A one-dimensional cluster ABC with contact forces

The real line holds one particle A of mass 4, one particle B of mass 2 and one particle C of mass 1. H = Σpᵢ²/2mᵢ + Σgᵢⱼδ(xᵢ − xⱼ) over three pairs (ħ = 1), where g(AB) = −3, g(AC) = −1 and g(BC) = 1. Is ABC stable, and where is the bottom E of its spectrum?

Decimal bounds, including those on the margin of stability, are rounded outwards (lower ones down, upper ones up). Percentages come from the printed bounds.

A pair of reduced mass μ has the cusp exp(−κ|x|), with κ = −μg: κ(AB) = 3 × 4/3 = 4, κ(AC) = 1 × 4/5 = 4/5 and κ(BC) = −1 × 2/3 = −2/3. So AB is bound at −½ × 4 × 3 = −6 and AC is bound at −½ × 4/5 × 1 = −2/5.

Hall–Post: the internal kinetic energy is the sum of the pairs' relative ones with weights (mᵢ + mⱼ)/7, and each weight divides that pair's energy. Dropping the BC repulsion leaves E ≥ −6/(6/7) − (2/5)/(5/7) = −189/25 = −7.5600.

Barta: E is at least the least Hψ/ψ of any positive ψ. The product ψ of the three cusps cancels every δ, and decays in each gap at the rate a = Σκ of the pairs spanning it. With vᵢ = −∂ᵢ ln ψ/mᵢ, the three orderings up to reflection have
ordering | a | v | Hψ/ψ = −Σ½mv² | probability
ABC | 24/5, 2/15 | −6/5, 7/3, 2/15 | −72/25 − 49/9 − 2/225 = −25/3 | 25/62
ACB | 24/5, 10/3 | −6/5, 22/15, 5/3 | −72/25 − 242/225 − 25/9 = −101/15 | 1/62
BAC | 10/3, 2/15 | −5/3, 4/5, 2/15 | −25/9 − 32/25 − 2/225 = −61/15 | 18/31
The least value, in ABC, proves E ≥ −25/3 ≥ −8.3334. The probabilities go as 1/Πa, and averaging gives E ≤ −2711/465 ≤ −5.8301.

The v need not be a gradient. Squaring ∂ᵢ + mᵢvᵢ proves E ≥ −max Σ½mv² whenever the separation speeds of two neighbours, before and after their exchange, add up to at least −2g: 6 for AB, 2 for AC and −2 for BC. The optimum rounds to this, with v reversed and negated in mirror images.
ordering | v | Σ½mv²
ABC | −1.02, 1.98, 0.14 | 6.011
ACB | −1.13, 1.62, 1.46 | 5.9976
BAC | −2.04, 0.96, 0.21 | 6.02685
In BAC, for instance, BA has 3 + 3 = 6 with ABC and AC has −0.75 + 2.75 = 2 with BCA. Hence E ≥ −6.02685.

For an upper bound, let the rate in a gap depend freely on the two groups that it separates: a = 4 for A–BC, 4 for B–AC and 0.01 for C–AB.
ordering | probability | v | Σ½mv² | contacts Σga
ABC | 0.4994 | −1, 1.995, 0.01 | 5.980 | −12 + 0.01 = −11.99
ACB | 0.0012 | −1, 0, 2 | 6.000 | −4 + 4 = 0
BAC | 0.4994 | −2, 0.9975, 0.01 | 5.990 | −12 − 0.01 = −12.01
The unrounded entries give E ≤ −5.9999, and sums of 3, 8 and 24 such functions give −6.0009, −6.0066 and −6.0069 (0.62 s).

Against E ≤ −6.0069, relative gaps are 26% for Hall–Post, 39% for Barta and 0.19% for the unrounded v, whose bound is −6.0185 (9 ms). Dropping the BC repulsion lowers that to −6.427. Uncertified, the optimum's multipliers (and the trial state) give probability 0.490 (0.498) to BAC, 0.487 (0.488) to ABC and 0.023 (0.014) to ACB, while ⟨δ⟩ is 3.99 (4.00) for AB, 0.21 (0.12) for AC and 0.13 (0.10) for BC.

Thresholds are −6 for C + AB, −2/5 for B + AC and 0 for A + BC. So ABC is stable, by at least 0.0069 and at most 0.0185, against C + AB.